Local energies for a lattice exciton on two triangles that share a side

The bonds ⟨ij⟩ are 1–2, 1–3, 2–3, 2–4, 3–4. An electron hops with amplitude −t and a hole with −t′. They have energy U on the same site and V on bonded sites. Enclose the lowest eigenvalue E₀ for
  (a) t = 1; t′ = 4; U = −8; V = −1
  (b) t = 1 on 2–3 and 2 elsewhere; t′ = 4 on 2–3 and 2 elsewhere; U = −8; V = −1
  (c) t = 1 on 2–3 and 2 elsewhere; t′ = 4 on 2–3 and 1 elsewhere; U = −6; V = −1

Bounds are rounded outwards (lower ones down, upper ones up). Percentages come from the rounded numbers as printed.

(a) Let ψ depend on the particles' sites, in the order named. No off-diagonal element is positive, so by Perron–Frobenius some ground state is nonnegative and has every symmetry. Up to the site permutations (1 4) and (2 3), the amplitudes (with their weights) are ψ₁ on [1,1] (2), ψ₂ on [1,2] (4), ψ₃ on [1,4] (2), ψ₄ on [2,1] (4), ψ₅ on [2,2] (2), ψ₆ on [2,3] (2). The weight w counts the configurations that share an amplitude. H is symmetric for the squared norm Σ wψ², and ⟨H⟩ = Σ wψ(Hψ)/Σ wψ². On the amplitudes, H acts as
  (Hψ)₁ = −8ψ₁ − 8ψ₂ − 2ψ₄
  (Hψ)₂ = −4ψ₁ − 5ψ₂ − 4ψ₃ − ψ₅ − ψ₆
  (Hψ)₃ = −8ψ₂ − 2ψ₄
  (Hψ)₄ = −ψ₁ − ψ₃ − 2ψ₄ − 4ψ₅ − 4ψ₆
  (Hψ)₅ = −2ψ₂ − 8ψ₄ − 8ψ₅ − 5ψ₆
  (Hψ)₆ = −2ψ₂ − 8ψ₄ − 5ψ₅ − ψ₆
The row sums are −18, −15, −10, −12, −23, −16, so E₀ ≥ −23 (Gershgorin).

For any positive ψ, the lowest level is a weighted average of the entry-by-entry ratios Hψ/ψ, as the overlap of ψ with that nonnegative ground state shows. So the least ratio is a lower bound (Barta), while ⟨H⟩ is an upper bound. ψ = (4, 3, 2, 3, 6, 4) gives Hψ = (−62, −49, −30, −52, −98, −64), with ratios of about −15.5, −16.33, −15, −17.33, −16.33, −16. The least gives E₀ ≥ −52/3 ≥ −17.3334, and ⟨H⟩ = (−496 − 588 − 120 − 624 − 1176 − 512)/(32 + 36 + 8 + 36 + 72 + 32) = −293/18 ≤ −16.2777.

ψ = (9, 7, 5, 8, 15, 10) gives Hψ = (−144, −116, −72, −130, −248, −163), with ratios of about −16, −16.57, −14.4, −16.25, −16.53, −16.3. The least gives E₀ ≥ −116/7 ≥ −16.5715, and ⟨H⟩ = (−2592 − 3248 − 720 − 4160 − 7440 − 3260)/(162 + 196 + 50 + 256 + 450 + 200) = −1190/73 ≤ −16.3013.

ψ = (50, 40, 26, 47, 90, 59) gives Hψ = (−814, −653, −414, −766, −1471, −965), with ratios of about −16.28, −16.325, −15.92, −16.30, −16.34, −16.36. The least gives E₀ ≥ −965/59 ≥ −16.3560, and ⟨H⟩ = (−81400 − 104480 − 21528 − 144008 − 264780 − 113870)/(5000 + 6400 + 1352 + 8836 + 16200 + 6962) ≤ −16.3143.

Hence −16.3560 ≤ E₀ ≤ −16.3143, a gap of 0.50% of the trial energy's depth below the best unsymmetrized configuration (at −8). Numerically (uncertified) E₀ ≈ −16.3148, so the lower bound has 99% of the slack.

(b) Now
  (Hψ)₁ = −8ψ₁ − 4ψ₂ − 4ψ₄
  (Hψ)₂ = −2ψ₁ − 5ψ₂ − 2ψ₃ − 2ψ₅ − 2ψ₆
  (Hψ)₃ = −4ψ₂ − 4ψ₄
  (Hψ)₄ = −2ψ₁ − 2ψ₃ − 2ψ₄ − 2ψ₅ − 2ψ₆
  (Hψ)₅ = −4ψ₂ − 4ψ₄ − 8ψ₅ − 5ψ₆
  (Hψ)₆ = −4ψ₂ − 4ψ₄ − 5ψ₅ − ψ₆
The row sums are −16, −13, −8, −10, −21, −14, so E₀ ≥ −21.

ψ = (4, 3, 2, 3, 6, 4) gives Hψ = (−56, −47, −24, −38, −92, −58), with ratios of about −14, −15.67, −12, −12.67, −15.33, −14.5. The least gives E₀ ≥ −47/3 ≥ −15.6667, and ⟨H⟩ = (−448 − 564 − 96 − 456 − 1104 − 464)/(32 + 36 + 8 + 36 + 72 + 32) = −29/2 = −14.5.

ψ = (11, 10, 5, 8, 20, 13) gives Hψ = (−160, −148, −72, −114, −297, −185), with ratios of about −14.55, −14.8, −14.4, −14.25, −14.85, −14.23. The least gives E₀ ≥ −14.85, and ⟨H⟩ = (−3520 − 5920 − 720 − 3648 − 11880 − 4810)/(242 + 400 + 50 + 256 + 800 + 338) ≤ −14.6203.

ψ = (47, 44, 22, 34, 88, 55) gives Hψ = (−688, −644, −312, −492, −1291, −807), with ratios of about −14.64, −14.64, −14.18, −14.47, −14.67, −14.67. The least gives E₀ ≥ −807/55 ≥ −14.6728, and ⟨H⟩ = (−64672 − 113344 − 13728 − 66912 − 227216 − 88770)/(4418 + 7744 + 968 + 4624 + 15488 + 6050) ≤ −14.6249.

Hence −14.6728 ≤ E₀ ≤ −14.6249, a gap of 0.72% of the trial energy's depth below the best unsymmetrized configuration (at −8). Numerically E₀ ≈ −14.6257, so the lower bound has 98% of the slack.

(c) Now
  (Hψ)₁ = −6ψ₁ − 2ψ₂ − 4ψ₄
  (Hψ)₂ = −ψ₁ − 5ψ₂ − ψ₃ − 2ψ₅ − 2ψ₆
  (Hψ)₃ = −2ψ₂ − 4ψ₄
  (Hψ)₄ = −2ψ₁ − 2ψ₃ − 2ψ₄ − ψ₅ − ψ₆
  (Hψ)₅ = −4ψ₂ − 2ψ₄ − 6ψ₅ − 5ψ₆
  (Hψ)₆ = −4ψ₂ − 2ψ₄ − 5ψ₅ − ψ₆
The row sums are −12, −11, −6, −8, −17, −12, so E₀ ≥ −17.

ψ = (2, 3, 2, 2, 6, 4) gives Hψ = (−26, −39, −14, −22, −72, −50), with ratios −13, −13, −7, −11, −12, −12.5. The least gives E₀ ≥ −13, and ⟨H⟩ = (−104 − 468 − 56 − 176 − 864 − 400)/(8 + 36 + 8 + 16 + 72 + 32) = −517/43 ≤ −12.0232.

ψ = (8, 11, 4, 6, 20, 14) gives Hψ = (−94, −135, −46, −70, −246, −170), with ratios of about −11.75, −12.27, −11.5, −11.67, −12.3, −12.14. The least gives E₀ ≥ −123/10 = −12.3, and ⟨H⟩ = (−1504 − 5940 − 368 − 1680 − 9840 − 4760)/(128 + 484 + 32 + 144 + 800 + 392) = −6023/495 ≤ −12.1676.

ψ = (31, 48, 16, 24, 88, 61) gives Hψ = (−378, −585, −192, −291, −1073, −741), with ratios of about −12.19, −12.19, −12, −12.125, −12.19, −12.15. The least gives E₀ ≥ −378/31 ≥ −12.1936, and ⟨H⟩ = (−23436 − 112320 − 6144 − 27936 − 188848 − 90402)/(1922 + 9216 + 512 + 2304 + 15488 + 7442) ≤ −12.1756.

Hence −12.1936 ≤ E₀ ≤ −12.1756, a gap of 0.29% of the trial energy's depth below the best unsymmetrized configuration (at −6). Numerically E₀ ≈ −12.1757, so the lower bound has over 99% of the slack.